Casimir inequalities for a spin-(½, ½, ½, ½, 1) Heisenberg strip with five sites, one hexagon and one pendant spin per cell

Each cell n ∈ ℤ has spins aₙ, bₙ, cₙ, dₙ and fₙ of lengths ½, ½, ½, ½ and 1 (ħ = 1), and

H = Σₙ [aₙ·bₙ + aₙ·dₙ + dₙ·bₙ₊₁ + bₙ·cₙ + cₙ·aₙ₊₁ + dₙ·fₙ].

Bound the ground-state energy per cell, e, in exact rationals by adding angular momenta.

Bounds and percentage ranges are rounded outwards (lower ends down, upper ends up), but a fraction's decimal after ≈ is rounded to the nearest. The gap and percentages come from the printed bounds.

Averaged over n, let x = ⟨aₙ·bₙ⟩, y = ⟨aₙ·dₙ + dₙ·bₙ₊₁⟩/2, z = ⟨bₙ·cₙ + cₙ·aₙ₊₁⟩/2 and u = ⟨dₙ·fₙ⟩, so that e = x + 2y + 2z + u. A block here is two groups of spins, with one coupling inside each and one between them. The pairs in a group of total length A add up to [A(A + 1) − Σs(s + 1)]/2, and groups of lengths A ≥ B have a scalar product in [−B(A + 1), AB]. A block's lowest level, averaged over its images under the lattice's symmetries, is a linear inequality on the means, and a linear program combines these.

Single bonds give x ≥ −3/4, y ≥ −3/4, z ≥ −3/4 and u ≥ −1, so e ≥ −3/4 − 3/2 − 3/2 − 1 = −19/4 = −4.75.

Blocks of three spins:
- b₁·(a₁ + c₁) ≥ −½×(1 + 1), so x + z ≥ −1 (the last optimum had −3/2).
- d₁·(a₁ + b₂) ≥ −½×(1 + 1), so y ≥ −1/2 (was −3/4).
- d₁·(f₁ + b₂) ≥ −½×(3/2 + 1), so y + u ≥ −5/4 (was −7/4).
- c₁·(b₁ + a₂) ≥ −½×(1 + 1), so z ≥ −1/2 (was −3/4).
Then e = (x + z) + y + (y + u) + z ≥ −1 − 1/2 − 5/4 − 1/2 = −13/4 = −3.25. An optimal point is x = −1/2, y = −1/2, z = −1/2, u = −3/4.

Blocks of four spins:
- d₁·(a₁ + f₁ + b₂) ≥ −½×(2 + 1), so 2y + u ≥ −3/2 (was −7/4).
Then e = (x + z) + (2y + u) + z ≥ −1 − 3/2 − 1/2 = −3. An optimal point is x = −1/2, y = −1/4, z = −1/2, u = −1. Such blocks of five or six gain nothing in x, y, z and u alone.

All two-group blocks of up to six among seven consecutive spins (ordered a₁, b₁, c₁, d₁, f₁, a₂, …), with 21 unknowns, stay at −3.

From above, take products of blocks in which two groups at full length are coupled to their least total spin. The projection theorem gives the moments, and a bond between blocks has their product. Periods of 1 and 2 cells were searched.
- Single spins, repeated every two cells: point a₁, c₁, f₁, b₂, d₂ up and b₁, d₁, a₂, c₂, f₂ down. Then x = −1/4, y = −1/4, z = −1/4 and u = −1/2, so e ≤ −7/4 = −1.75.
- Pairs, repeated every two cells: couple a₁ with b₁ to a singlet, so that ⟨a₁·b₁⟩ = −3/4; likewise c₁ with a₂; likewise b₂ with c₂; couple f₁ with d₁ to total spin ½, pointing up, so that ⟨d₁·f₁⟩ = −1, ⟨fᶻ₁⟩ = 2/3 and ⟨dᶻ₁⟩ = −1/6; likewise f₂ with d₂, pointing up. Then x = (−3/4 + 0)/2 = −3/8, y = 0, z = (2×0 − 2×3/4)/4 = −3/8 and u = −1, so e ≤ −17/8 = −2.125.
- Up to five spins, repeated every two cells: couple b₁ + a₂ (spin 1) with c₁ to total spin ½, pointing down, so that, for example, ⟨b₁·c₁⟩ = −1/2, ⟨bᶻ₁⟩ = −1/3 and ⟨cᶻ₁⟩ = 1/6; likewise b₂ + a₃ with c₂, pointing up; couple f₁ with d₁ to total spin ½, pointing up, so that ⟨d₁·f₁⟩ = −1, ⟨fᶻ₁⟩ = 2/3 and ⟨dᶻ₁⟩ = −1/6; likewise f₂ with d₂, pointing down. Then x = −1/9, y = −1/18, z = −1/2 and u = −1, so e ≤ −20/9 ≈ −2.2222.

Numerically, locally translation-invariant density matrices on 10 spins certify e ≥ −2.703 (1 s for the best cluster tried), and a matrix-product state of bond dimension 32 certifies e ≤ −2.627 (2 s). The gap between the rational bounds −3 and −20/9 is 0.778, about 30% of |e| ≈ 2.627. By the numerical bounds, the rational lower bound's own error is 38 to 48% of that gap.

The matrix-product state has x = −0.377, y = −0.260, z = −0.430 and u = −0.871 (uncertified). Its excess over −3 is the sum of each inequality's slack times its multiplier:

inequality | slack | multiplier | product
x + z ≥ −1 | 0.193 | 1 | 0.193
2y + u ≥ −3/2 | 0.109 | 1 | 0.109
z ≥ −1/2 | 0.070 | 1 | 0.070

These products, from the rounded means, add up to 0.372.

With coupling J on the u bonds, e = x + 2y + 2z + Ju. Other blocks then matter too:
- b₂·(d₁ + a₂ + c₂) ≥ −½×(3/2 + 1), so x + y + z ≥ −5/4.

J | optimal x, y, z, u | e ≥
0 to 1/2 | −1/4, −1/2, −1/2, −1/2 | −9/4 − (1/2)J
1/2 to 4 | −1/2, −1/4, −1/2, −1 | −2 − J